Zero-point energy of ⁸⁰Se¹²⁷I from local energies

The ²Π state of ⁸⁰Se¹²⁷I, not rotating and with electron spin ignored, is modelled in cm⁻¹ on the whole line by

H = −0.7735 d²/dx² + V, V = 22300y² + 300y³ + 400y⁴, y = 1 − e⁻ˣ < 1.

Here x = 1.5(r − 2.477) for a bond length r in Å, and the reduced mass 49.036 u gives the kinetic coefficient K = 0.7735. V was fitted to CCSD(T)/def2-TZVPP energies from 2.27 to 2.77 Å (rms error 0.3 cm⁻¹ about its unrounded minimum) and made to keep a single well outside that range; the rounded numbers define H.

Enclose the lowest eigenvalue E₀, and test the spectroscopic formulas for ⁸⁰Se¹²⁷I against it. All claims are about this model, not about experiment.

Bounds, including any figure marked "at least", are rounded outwards (lower ones down, upper ones up). Slacks and percentages come from the printed numbers.

Expanding, V = 22300(x² − 0.9865x³ + 0.5811x⁴ + …). Perturbation theory then gives levels Y₀₀ + ωₑ(v + ½) − ωₑxₑ(v + ½)², with ωₑ = 2√(0.7735·22300) = 262.6712775, ωₑxₑ = 0.7373421 and Dunham's constant Y₀₀ = 0.0038716.

A Morse curve D(y − η)² has levels (2v + 1)√(KD)(1 − η) − K(v + ½)². With D = 22246.9 and η = −2.7×10⁻⁵, V minus that curve is about −1.622×10⁻⁵ − 1.201y + 53.1y² + 300y³ + 400y⁴, which is at least −0.007 (lowest at y = 0.010). So

E₀ ≥ √(0.7735·22246.9)·1.000027 − 0.7735/4 − 0.007 ≥ 130.98.

For A = d/dx + W(y), H = K A†A + U with U = V − KW² + K(1 − y)dW/dy, so E₀ ≥ min U. A linear W repeats the Morse comparison. A term wy² in W would cancel the 300y³ at w ≈ 1.14, and keeps U bounded below for |w| < √(400/0.7735) = 22.7. Take

W = −0.49327 + 169.8y + 1.14y²,
U ≈ 131.1521 − 0.00426y − 2.477y² + 0.5441y³ + 399y⁴.

U has minima 131.14840 at y = −0.056 and 131.14811 at y = 0.056, so E₀ ≥ 131.1481. That removes 96% of the Morse bound's slack. It is still 0.0071 under the best upper bound below, 131.1551542. In an uncertified grid solution the discarded K⟨A†A⟩ accounts for under 10⁻⁵ cm⁻¹, and the rest is the mean of U above the bound.

From above, take φ = exp(−169.31x − 169.8e⁻ˣ). Integrating by parts, 339.6⟨yⁿ⁺¹⟩ = (0.98 − n)⟨yⁿ⟩ + n⟨yⁿ⁻¹⟩, so ⟨y⟩ = 0.002886, ⟨y²⟩ = 0.00294447080, ⟨y³⟩ = 8.1512×10⁻⁶ and ⟨y⁴⟩ = 2.59627×10⁻⁵. The kinetic energy is 0.7735·169.31/2, and

E₀ ≤ ⟨H⟩ ≈ 65.4806425 + 65.6616989 + 0.0024453 + 0.0103851, at most 131.155172.

The local energy Hφ/φ ≈ 131.155 − 2.627y − 1.583y² + 300y³ + 400y⁴ has variance σ² = 0.013357. Also V ≥ 22200y², which puts E₁ above 391.3. Temple's inequality, E₀ ≥ ⟨H⟩ − σ²/(E₁ − ⟨H⟩), then lowers ⟨H⟩ by 0.013357/(391.3 − 131.155172) ≈ 0.0000513, to E₀ ≥ 131.155120.

Now multiply φ by a polynomial F(y). Any positive ψ gives Barta's bound E₀ ≥ min Hψ/ψ, which is the factorization with W = −ψ′/ψ; a linear program chooses F for it. Temple's bound uses the F of lowest energy (Ritz's). Each slack is the distance below 131.1551542, relative to the anharmonic shift |E₀ − ωₑ/2| = 0.180.

degree ≤ | Barta | slack | Temple | slack | Ritz (upper) | time
0 | 118.78 | 6880% | 131.155120 | 0.019% | 131.155172 | 300 ms
2 | 131.02 | 75% | 131.155119 | 0.020% | 131.155172 | 400 ms
4 | 131.142 | 7.3% | 131.1551541 | 5.6×10⁻⁵% | 131.1551542 | 400 ms
6 | 131.15493 | 0.12% | 131.1551541 | 5.6×10⁻⁵% | 131.1551542 | 700 ms
8 | 131.1551505 | 0.0021% | 131.1551541 | 5.6×10⁻⁵% | 131.1551542 | 1.3 s

Barta's certificate for degree ≤ 6 is F = 1 + 0.0033293y − 0.000198y² − 0.37804y³ − 0.6675y⁴ − 0.487y⁵ + 0.53y⁶. Its local energy dips to 131.154936 at y = −0.105, 131.154935 at y = −0.007 and 131.154935 at y = 0.084, while φ has an rms width of 0.054 in y. Sturm's theorem shows that neither F nor (H − 131.15493)(Fφ)/φ has a root with y ≤ 1.

Barta's bound passes Temple's for φ alone at degree 8. For ⁸⁰Se¹²⁷I the best enclosure is 131.1551541 ≤ E₀ ≤ 131.1551542 cm⁻¹. Hence ωₑ/2 = 131.336 is too high by at least 0.18, ωₑ/2 − ωₑxₑ/4 = 131.15130 is too low by at least 0.0038 and ωₑ/2 − ωₑxₑ/4 + Y₀₀ = 131.1551748 is too high by at least 2.0×10⁻⁵.

Gaps and ratios use the printed bounds unless stated. Intermediate decimals and uncertified values are each rounded from full precision. The final lower bound is the table's at degree 4, and the worked certificates are lower rungs.